Bounds without integrals for a hindered plane rotor

(a) A plane rotor has H = −d²/dθ² + V with V = 2 cos 2θ + (1/2) cos 4θ, on 2π-periodic functions and in units of its rotational constant. E₀ is its lowest energy. Enclose E₀ between the extremes of local energies.
(b) As in (a), with V = 2 cos 2θ + cos 4θ.
(c) As in (a), with V = 2 cos 2θ + 2 cos 4θ.

Bounds are rounded outwards (lower ones down, upper ones up). Gaps and percentages come from the rounded numbers as printed.

(a) The ground state has no node, so work among states even in θ. With c = cos θ ∈ [−1, 1], V = 4c⁴ − 3/2.

The positive function φ = exp(−∫W dθ) has the local energy U = Hφ/φ = V + W′ − W². Barta's inequality gives E₀ ≥ inf U. If φ has finite energy, its energy is an average of U, so E₀ ≤ sup U too.

With W = ac sin θ, U = (a² + 4)c⁴ + (2a − a²)c² − a − 3/2, and inf U is largest near a = −0.983. For W = −c sin θ,
  W′ = 1 − 2c² and W² = c² − c⁴
  U = 5c⁴ − 3c² − 1/2
  U + 19/20 = 5c⁴ − 3c² + 9/20 = 5(c² − 3/10)² ≥ 0
so E₀ ≥ −19/20 = −0.95.

The same form can make sup U small instead. For W = −2c sin θ,
  W′ = 2 − 4c² and W² = 4c² − 4c⁴
  U = 8c⁴ − 8c² + 1/2
  1/2 − U = 8c² − 8c⁴ = 8c²(1 − c²) ≥ 0
so E₀ ≤ 1/2 = 0.5. Here φ is smooth and bounded.

With W = (bc³ + ac) sin θ, U = b²c⁸ + (2ab − b²)c⁶ + (a² − 2ab + 4b + 4)c⁴ + (−a² + 2a − 3b)c² − a − 3/2, and inf U is largest near a = −0.977 and b = −1.22. For W = (−32c³/25 − 24c/25) sin θ,
  W′ = −128c⁴/25 + 48c²/25 + 24/25 and W² = −1024c⁸/625 − 512c⁶/625 + 192c⁴/125 + 576c²/625
  U = 1024c⁸/625 + 512c⁶/625 − 332c⁴/125 + 624c²/625 − 27/50
  U + 27/50 = c²(c² − 1/2)²(1024c²/625 + 814/625) + (722/625)c²(c² − 29/38)² ≥ 0
so E₀ ≥ −27/50 = −0.54.

The same form can make sup U small instead. For W = (−7c³/4 − c) sin θ,
  W′ = −7c⁴ + 13c²/4 + 1 and W² = −49c⁸/16 − 7c⁶/16 + 5c⁴/2 + c²
  U = 49c⁸/16 + 7c⁶/16 − 11c⁴/2 + 9c²/4 − 1/2
  −1/4 − U = −49c⁸/16 − 7c⁶/16 + 11c⁴/2 − 9c²/4 + 1/4 = (1 − c²)[(c² − 1/4)²(49c²/16 + 15007/4352) + (6889/4352)(c² − 49/332)²] ≥ 0
so E₀ ≤ −1/4 = −0.25. Here φ is smooth and bounded.

So −0.540 ≤ E₀ ≤ −0.250, a gap of 27% of the zero-point energy (1.07). Numerically (uncertified) E₀ ≈ −0.4279. On the same scale the lower bounds −0.950 and −0.540 miss it by 49% and 10%, and the upper bounds 0.500 and −0.250 by 87% and 17%.

(b) With c = cos θ ∈ [−1, 1], V = 8c⁴ − 4c² − 1.

With W = ac³ sin θ, U = a²c⁸ − a²c⁶ + (4a + 8)c⁴ − (3a + 4)c² − 1, and inf U is largest near a = −3.56. For W = −3c³ sin θ,
  W′ = 9c² − 12c⁴ and W² = 9c⁶ − 9c⁸
  U = 9c⁸ − 9c⁶ − 4c⁴ + 5c² − 1
  U + 1 = 9c⁸ − 9c⁶ − 4c⁴ + 5c² = c²(c² − 3/4)²(9c² + 9/2) + c²(79/32 − 37c²/16) ≥ 0
so E₀ ≥ −1.

The same form can make sup U small instead. For W = −3c³ sin θ,
  W′ = 9c² − 12c⁴ and W² = 9c⁶ − 9c⁸
  U = 9c⁸ − 9c⁶ − 4c⁴ + 5c² − 1
  1/16 − U = −9c⁸ + 9c⁶ + 4c⁴ − 5c² + 17/16 = (c² − 3/8)²[(1 − c²)(9c² + 27/4) + 9/64] + (1/16)(c² − 19/16)² + 11/2048 ≥ 0
so E₀ ≤ 1/16 < 0.07. Here φ is smooth and bounded.

With W = (bc³ + ac) sin θ, U = b²c⁸ + (2ab − b²)c⁶ + (a² − 2ab + 4b + 8)c⁴ + (−a² + 2a − 3b − 4)c² − a − 1, and inf U is largest near a = −0.455 and b = −1.94. For W = (−2c³ − 9c/20) sin θ,
  W′ = −8c⁴ + 51c²/10 + 9/20 and W² = −4c⁸ + 11c⁶/5 + 639c⁴/400 + 81c²/400
  U = 4c⁸ − 11c⁶/5 − 639c⁴/400 + 359c²/400 − 11/20
  U + 11/20 = 4c⁸ − 11c⁶/5 − 639c⁴/400 + 359c²/400 = c²(c² − 3/5)²(4c² + 313/128) + (99/640)c²(c² − 1/3)² ≥ 0
so E₀ ≥ −11/20 = −0.55.

The same form can make sup U small instead. For W = (−5c³/2 − 3c/4) sin θ,
  W′ = −10c⁴ + 6c² + 3/4 and W² = −25c⁸/4 + 5c⁶/2 + 51c⁴/16 + 9c²/16
  U = 25c⁸/4 − 5c⁶/2 − 83c⁴/16 + 23c²/16 − 1/4
  −1/8 − U = (c² − 1/8)²[(1 − c²)(25c²/4 + 85/16) + 37/256] + (1/16)(c² − 45/64)² + 579/65536 ≥ 0
so E₀ ≤ −1/8 < −0.12. Here φ is smooth and bounded.

So −0.55 ≤ E₀ ≤ −0.12, a gap of 40% of the zero-point energy (1.08). Numerically (uncertified) E₀ ≈ −0.418. On the same scale the lower bounds −1.00 and −0.55 miss it by 54% and 12%, and the upper bounds 0.07 and −0.12 by 45% and 28%.

(c) With c = cos θ ∈ [−1, 1], V = 16c⁴ − 12c².

With W = ac³ sin θ, U = a²c⁸ − a²c⁶ + (4a + 16)c⁴ − (3a + 12)c², and inf U is largest near a = −2.76. For W = −3c³ sin θ,
  W′ = 9c² − 12c⁴ and W² = 9c⁶ − 9c⁸
  U = 9c⁸ − 9c⁶ + 4c⁴ − 3c²
  U + 6/5 = 9c⁸ − 9c⁶ + 4c⁴ − 3c² + 6/5 = c²(c² − 2/3)²(9c² + 3) + 4(c² − 13/24)² + 19/720 ≥ 0
so E₀ ≥ −6/5 = −1.2.

The same form can make sup U small instead. For W = −4c³ sin θ,
  W′ = 12c² − 16c⁴ and W² = 16c⁶ − 16c⁸
  U = 16c⁸ − 16c⁶
  −U = 16c⁶(1 − c²) ≥ 0
so E₀ ≤ 0. Here φ is smooth and bounded.

With W = (bc³ + ac) sin θ, U = b²c⁸ + (2ab − b²)c⁶ + (a² − 2ab + 4b + 16)c⁴ + (−a² + 2a − 3b − 12)c² − a, and inf U is largest near a = 0.597 and b = −3.55. For W = (3c/5 − 18c³/5) sin θ,
  W′ = −72c⁴/5 + 12c² − 3/5 and W² = −324c⁸/25 + 432c⁶/25 − 117c⁴/25 + 9c²/25
  U = 324c⁸/25 − 432c⁶/25 + 157c⁴/25 − 9c²/25 − 3/5
  U + 5/8 = (324/25)(c⁴ − 2c²/3 + 1/60)² + (11/125)(c² − 9/22)² + 367/55000 ≥ 0
so E₀ ≥ −5/8 > −0.63.

So −0.63 ≤ E₀ ≤ 0.00, a gap of 35% of the zero-point energy (1.80). Numerically (uncertified) E₀ ≈ −0.452. On the same scale the lower bounds −1.20 and −0.63 miss it by 42% and 9.9%, and the upper by 25%.